Quantum Max Cut on a bipartite graph with 12 vertices and 24 edges

On 12 qubits, hᵢⱼ = (1 − SWAPᵢⱼ)/2 projects on a singlet. Bound the top eigenvalue λ of Σ hᵢⱼ over the 24 edges 1–2, 1–4, 1–10, 2–3, 2–11, 3–4, 3–12, 4–5, 5–6, 5–8, 5–10, 5–12, 6–7, 6–9, 6–11, 7–8, 7–10, 7–12, 8–9, 8–11, 9–10, 9–12, 10–11, 11–12.

Bounds are rounded outwards (lower ones down, upper ones up). Percentages come from the printed bounds, and the share of λ that the cut achieves is rounded down.

Any state's score bounds λ from below. A maximum cut, {1,3,5,7,9,11} | {2,4,6,8,10,12}, takes every edge, and scores 24/2 as a product state. Singlets on the matching 1–10, 2–11, 3–12, 4–5, 6–9, 7–8 leave 1/4 on the other edges, and score 6 + 18/4 = 10.5.

From above, a star of d edges has Σh ≤ (d+1)/2, so the positive parts of 2⟨h⟩ − 1 form a fractional matching. Its dual, yᵢ + yⱼ ≥ 1 with y = 1 on {1,3,5,7,9,11} (0 elsewhere), gives λ ≤ (24 + 6)/2 = 15.

Squares of Hermitian operators are nonnegative, and expand by h² = h and {hᵢⱼ, hᵢₖ} = (hᵢⱼ + hᵢₖ − hⱼₖ)/2. Images are under the 32 symmetries generated by (1 3)(10 12), (7 9), (6 8), (2 4)(5 11) and (1 4)(2 3)(5 10)(6 7)(8 9)(11 12).
  (2 − (h₁,₂ + h₁,₄ + h₁,₁₀))² = 4 − 2(h₁,₂ + h₁,₄ + h₁,₁₀) − 0.5(h₂,₄ + h₂,₁₀ + h₄,₁₀), weight 15, 4 images
  (5 − 2(h₅,₆ + h₆,₇ + h₆,₉ + h₆,₁₁))² = 25 − 10(h₅,₆ + h₆,₇ + h₆,₉ + h₆,₁₁) − 2(h₅,₇ + h₅,₉ + h₅,₁₁ + h₇,₉ + h₇,₁₁ + h₉,₁₁), weight 3, 4 images
  (3 − (h₁,₁₀ + h₅,₁₀ + h₇,₁₀ + h₉,₁₀ + h₁₀,₁₁))² = 9 − 3(h₁,₁₀ + h₅,₁₀ + h₇,₁₀ + h₉,₁₀ + h₁₀,₁₁) − 0.5(h₁,₅ + h₁,₇ + h₁,₉ + h₁,₁₁ + h₅,₇ + h₅,₉ + h₅,₁₁ + h₇,₉ + h₇,₁₁ + h₉,₁₁), weight 10, 4 images
The weighted sum is ≥ 0, with constant 4×15×4 + 4×3×25 + 4×10×9 = 900. Dropping non-edges, each coefficient of −h should reach 60:
  1–2, 1–4, 2–3, 3–4: 2×15×2 = 60
  1–10, 2–11, 3–12, 4–5: 15×2 + 10×3 = 60
  8 edges like 5–6: 3×10 + 10×3 = 60
  5–10, 5–12, 10–11, 11–12: 2×10×3 = 60
  6–7, 6–9, 7–8, 8–9: 2×3×10 = 60
So λ ≤ 900/60 = 15.

Diagonalization certifies 14.6319 ≤ λ ≤ 14.6320. Measured from the lower end, the stars are 2.5% off and these squares 2.5%. At level k of a hierarchy, a semidefinite program finds the best sum of squares of degree-k polynomials in Paulis or swaps:
  Pauli level 1 (13 moments): λ ≤ 24.0001, 64% off
  swap level 1 (156 moments): λ ≤ 14.6834, 0.35% off
  Pauli level 2 (156 moments, 0.1 s): λ ≤ 14.6569, 0.17% off

Uncertified ⟨h⟩ at swap level 1 (in brackets, the top eigenstate), for one edge of each symmetry class: 0.68 (0.68) on 1–2, 0.57 (0.56) on 1–10, 0.59 (0.60) on 5–6, 0.59 (0.59) on 5–10, 0.64 (0.63) on 6–7.

Total spin 6 scores 0. For each lower total spin S, the top eigenvalue, and its bound from swap level 1 with ⟨hS²⟩ = S(S+1)⟨h⟩ imposed:
  S = 5, irrep [11,1], dimension 12 − 1 = 11: x/2 ≈ 4.366, where x² − 14x + 46 = 0; bound 4.367
  S = 4, irrep [10,2], dimension 66 − 12 = 54: 7.811; bound 7.884
  S = 3, irrep [9,3], dimension 220 − 66 = 154: 10.492; bound 10.650
  S = 2, irrep [8,4], dimension 495 − 220 = 275: 12.540; bound 12.688
  S = 1, irrep [7,5], dimension 792 − 495 = 297: 13.909; bound 14.027
  S = 0, irrep [6,6], dimension 924 − 792 = 132: 14.632; bound 14.684
Only S = 0 has a bound reaching λ.

By the printed squares alone, the cut achieves 12/15 ≥ 80.0% of λ.